The transverse-field Ising model on an 8-site fragment of the face-centred cubic lattice, at Γ = 1

With Pauli matrices on 8 sites, H = C − Γ Σ Xᵢ and C = Σ J ZᵢZⱼ over 13 bonds:
J = −1 on 1–3, 2–4, 3–4, 3–5, 3–6, 4–5, 4–6, 5–6, 5–7, 5–8, 6–7, 6–8, 7–8
Bound the lowest energy E₀.

Bounds are rounded outwards (lower ones down, upper ones up), and the values g(b) are rounded down before they are summed. Errors come from the printed bounds.

C is least, −13, in 2 configurations, such as all up. So −13 − 8×1 = −21 ≤ E₀ ≤ −13. Give each site half of its bonds' energy, of size at most ½Σ|J|. Xᵢ anticommutes with that, so E₀ ≥ −2×√(1² + 0.5²) − 2×√(1² + 1.5²) − 2×√(1² + 2²) − 2×√(1² + 2.5²) ≥ −15.699.

No off-diagonal element is positive, so E₀ ≥ min Hψ/ψ over configurations, for any ψ > 0 (Barta). Take ψ = r^(C/2) with r = 0.65. If flipping site i raises C by 2bᵢ, then Hψ/ψ = Σ g(bᵢ) with g(b) = −b/2 − 0.65ᵇ, which is at least −2.617 at b = 5, −2.179 at 4, −1.775 at 3, −1.423 at 2, −1.15 at 1, −1 at 0, −1.039 at −1, −1.367 at −2, −2.142 at −3, −3.603 at −4, −6.119 at −5. The worst configuration at each value of C:
C | configurations | down spins of the worst | Hψ/ψ
−13 | 2 | {} | 2g(5) + 2g(4) + 2g(3) + 2g(1) ≥ −15.442
−11 | 4 | {1} | 2g(5) + g(4) + 2g(3) + g(2) + g(1) + g(−1) ≥ −14.575
−9 | 2 | {1,2} | 2g(5) + 2g(3) + 2g(2) + 2g(−1) ≥ −13.708
−7 | 8 | {7} | 2g(4) + 2g(3) + 3g(1) + g(−3) ≥ −13.5
−5 | 20 | {3} | 4g(3) + g(2) + g(1) + g(−1) + g(−4) ≥ −14.315
−3 | 24 | {5} | g(3) + 2g(2) + 4g(1) + g(−5) ≥ −15.34
−1 | 44 | {1,5} | g(3) + g(2) + 3g(1) + g(0) + g(−1) + g(−5) ≥ −14.806
1 | 72 | {1,2,5} | g(3) + 2g(1) + 2g(0) + 2g(−1) + g(−5) ≥ −14.272
3 | 58 | {2,3,7} | 3g(1) + g(0) + 2g(−1) + g(−3) + g(−4) ≥ −12.273
5 | 20 | {1,5,6} | g(1) + g(0) + 3g(−1) + g(−2) + 2g(−3) ≥ −10.918
7 | 2 | {1,2,5,6} | 4g(−1) + 2g(−2) + 2g(−3) ≥ −11.174
So Barta's bound is E₀ ≥ −15.442.

The eigenvector certifies −14.64713 ≤ E₀ ≤ −14.64712. It has mean X ≈ 0.39, and weight ≈ 0.64 on the 2 minima of C. Optimized Barta and Rayleigh bounds, with sizes counted after symmetry, and errors from that upper end relative to the 1.64712 that it gains below −13:
  log ψ ∝ C (1 parameter): −15.426 (47%) and −14.437 (13%)
  a weight per bond (6 parameters): −15.019 (23%) and −14.464 (11%)
  + ZᵢZⱼ at distance 2 (9 parameters): −14.829 (11%) and −14.591 (3.4%)
  + all ZᵢZⱼ (11 parameters): −14.780 (8.1%) and −14.597 (3.0%)
  + any function of each bᵢ (17 parameters): −14.680 (2.0%) and −14.6436 (0.21%)
Minimizing ⟨H⟩ subject only to ⟨O†O⟩ ≥ 0 needs no enumeration. It gives −14.835 (11%; 37 moments) with O spanned by 1 and single Paulis, −14.835 (11%; 70 moments) with bond ZZ too and −14.6544 (0.44%; 294 moments, 0.2 s) with all bond strings.

The two simple lower bounds at other fields, each retuned:
Γ | anticommutation ≥ | r | Barta ≥ | E₀ ≤
0.25 | −13.22 | 0.481 | −13.34 | −13.11
3 | −27.82 | 0.8303 | −26.64 | −25.63
10 | −81.27 | 0.9492 | −80.74 | −80.35